Two spin-½ fermions in a quartic double well, in one dimension

Two spin-½ fermions (ħ = m = 1) move in the continuum on the whole line, in the potential v(x) = 0.25x⁴ − 0.5x². They have the Gaussian repulsion w(r) = exp(−4r²). E is the lowest singlet, and E′ the lowest triplet.

Bounds, including those on orbital energies and Onsager's cost, are rounded outwards (lower ones down, upper ones up). Gaps come from the printed numbers.

Cutting the line at ±4 with Neumann conditions can only lower E, and v ≥ 56.000 outside. With one or two particles out there, their repulsion dropped and the rest bounded as below, the energy is at least 0.147 + 56.000 = 56.147 or 2 × 56.000 = 112.000. So a lower bound for |x| < 4 holds on the whole line, up to 56.147.

Inside the cuts, orbitals 1 to 4 have energies of at least 0.147, 0.872, 2.127, 3.591. Dropping w gives E ≥ 2 × 0.147 = 0.294.

Onsager: w is positive definite, so the two particles with countercharges 0.6 and 0.6 at −0.75 and 0.75 have energy ≥ 0, self-terms included. In place of their repulsion, v gains 0.6w(|x + 0.75|) + 0.6w(|x − 0.75|), at a cost of ½(2 + 0.6² + 0.6²)w(0) + 0.36w(1.5) ≤ 1.361. The new levels inside the cuts give E ≥ 2 × 0.487 − 1.361 = −0.387, worse than dropping w.

A preliminary trial state gives E ≤ 0.54. Bazley's inequality w ≥ P[P(w + c)⁻¹P]⁻¹P − c holds for any projection P and shift c > 0. If P keeps the orbital products with energy under the cutoff 0.54 + c, all others stay at or above 0.54, and a finite matrix gives the bound. For the orbitals (1,1) alone, ⟨w⟩ ≈ 0.283 would become 1/2.302 − 0.3 ≈ 0.134 at c = 0.3. The cutoff 0.84 keeps one singlet and gives 0.428. The final trial state's main configurations in the first eight orbitals have these uncertified weights.
orbitals | energy | in that matrix's lowest state | in the final trial state
(1,1) | 2 × 0.147 = 0.294 | 1.0000 | 0.9802
(2,2) | 2 × 0.872 = 1.744 | left out | 0.0140
(1,3) | 0.147 + 2.127 = 2.274 | left out | 0.0039
(3,3) | 2 × 2.127 = 4.254 | left out | 0.0010
(2,4) | 0.872 + 3.591 = 4.463 | left out | 0.0006
all others | – | under 0.0005 | 0.0003

Rayleigh–Ritz with walls at ±4 gives upper bounds, and gaps are relative to w's effect, 0.244.
c | cutoff | Neumann states | lower | upper | gap
0.3 | 0.84 | 1 | 0.42 | 0.58 | 66%
1.5 | 2.04 | 3 | 0.515 | 0.557 | 17%
5 | 5.54 | 9 | 0.5354 | 0.5418 | 2.6%
15 | 15.54 | 33 | 0.53817 | 0.53857 | 0.16%
30 | 30.54 | 82 | 0.538280 | 0.538312 | 0.013%
So 0.538280 ≤ E ≤ 0.538312. The trial state has ⟨w⟩ ≈ 0.206 and largest natural occupations 1.968, 0.029, 0.002, under 0.001.

The same method encloses the other state.
state | bound without w (inside the cuts) | main orbitals and weight | lower | upper | minus E
lowest triplet | 1.019 | (1,2), over 99% | 1.044525 | 1.044544 | [0.506213, 0.506264]

Other repulsions give:
w | E | E′ − E
0.1 exp(−4r²) | [0.32238, 0.32240] | [0.69972, 0.69975]
0.25 exp(−4r²) | [0.36275, 0.36276] | [0.66325, 0.66327]
0.5 exp(−4r²) | [0.42603, 0.42606] | [0.60629, 0.60633]
1.5 exp(−4r²) | [0.63293, 0.63299] | [0.42307, 0.42317]